Diffusion coefficient of a two-lane exclusion process

Each site of an infinite chain is a rung, with no particle (0), one in the upper (U) or lower (L) lane, or both (2). Strings of adjacent sites change at these rates:
U0 ⇌ 0U: 1 both ways
UL ⇌ 02: 1/4 both ways
20 ⇌ LU: 1/4 both ways
2L ⇌ L2: 1/16 both ways
L0 ⇌ 0L: 1 both ways
LU ⇌ 02: 1/4 both ways
20 ⇌ UL: 1/4 both ways
2U ⇌ U2: 1/16 both ways
U ⇌ L: 1 both ways
In equilibrium the sites are independent, and 0, U, L, 2 have probabilities 1/9, 2/9, 2/9, 4/9. Particles are conserved, so there is no gap: if nothing else is conserved, hydrodynamics predicts that a wave of small wave number k relaxes at the rate Dk². Bound the Green–Kubo coefficient D.

Bounds are rounded outwards (lower ones down, upper ones up). Percentages come from the printed bounds, and the one after “at least” is rounded down.

The density is 4/3, and the particle number's variance per site is χ = 4/9. By the Varadhan–Spohn formula, Dχ is the infimum of ΣPc(d + δG)². The sum is over the forward moves, of probability P, rate c and particle displacement d, and δG is the change in any weighted count G of local patterns. G = 0 gives Dχ ≤ (2/81) + (4/81)(1/4) + (4/81)(1/4) + (8/81)(1/16) + (2/81) + (4/81)(1/4) + (4/81)(1/4) + (8/81)(1/16) = 1/9, so D ≤ 1/4.

Upper bounds. Let N count a pattern, with * for any site. Scaling one count optimally removes b²/A, where b = ΣPc·d·δG and A = ΣPc·δG². For G = N(2U) − N(U2), the flux Pc splits by (d, δG), apart from (0, 0), as (0, −1): 40/729, (0, 1): 40/729, (1, −2): 73/13122, (1, −1): 154/6561, (1, 0): 263/4374, (1, 1): 142/6561, (1, 2): 2/6561. The distinct gains from a pattern of up to 2 sites that contains no 0, alone or less its mirror image:
G | b | A | D ≤
N(U2) | 1/162 | 0.1284 | 0.2494
N(2U) − N(U2) | −1/81 | 130/729 | 0.2481
Together, N(2U) − N(U2) and N(2L) − N(L2) have A = [[130,−96], [−96,130]]/729 and b = (−1/81, −1/81). The weights −A⁻¹b = (9/34, 9/34) remove b·A⁻¹b, and give D ≤ 0.2353.

Lower bounds. Take other reversible rates a, of either sign, on the same moves, such that forward minus backward rates in a window equal h(window less its last site) − h(window less its first). Then ΣPa·δG = 0 for every G, and Cauchy–Schwarz gives Dχ ≥ (ΣPad)²/Σ(Pa²/c).
With each rule padded to 2 sites (an odd extra site goes on the right), take a = 9 for U0→0U, 5 for UL→02, 5 for 20→LU, 1 for 2L→L2, 9 for L0→0L, 5 for LU→02, 5 for 20→UL, 1 for 2U→U2, and otherwise 0. Then h = 9[U] + 9[L] + 10[2], where brackets test a pattern. So Dχ ≥ (44/27)²/(2180/81), and D ≥ 121/545.

Optimizing over all patterns, or all such rates, within a window:
sites | independent choices of a | D ≥ | D ≤ | seconds
2 | 4 | 0.2222 | 0.2353 | <0.01
3 | 10 | 0.2222 | 0.2339 | 0.1
4 | 51 | 0.2324 | 0.23365 | 0.9
5 | 192 | 0.23265 | – | 2

So 0.23265 ≤ D ≤ 0.23365, a width of 0.43% of the upper bound. The uncorrelated estimate G = 0 is too high by at least 6.9%. With the same rates at other densities (a on 4 sites, G on 3):
density | bound from G = 0 | D ≥ | D ≤
4/11 | 0.7459 | 0.7326 | 0.7358
4/5 | 0.4900 | 0.4624 | 0.4671
12/7 | 0.1276 | 0.1232 | 0.1234
36/19 | 0.08380 | 0.08313 | 0.08315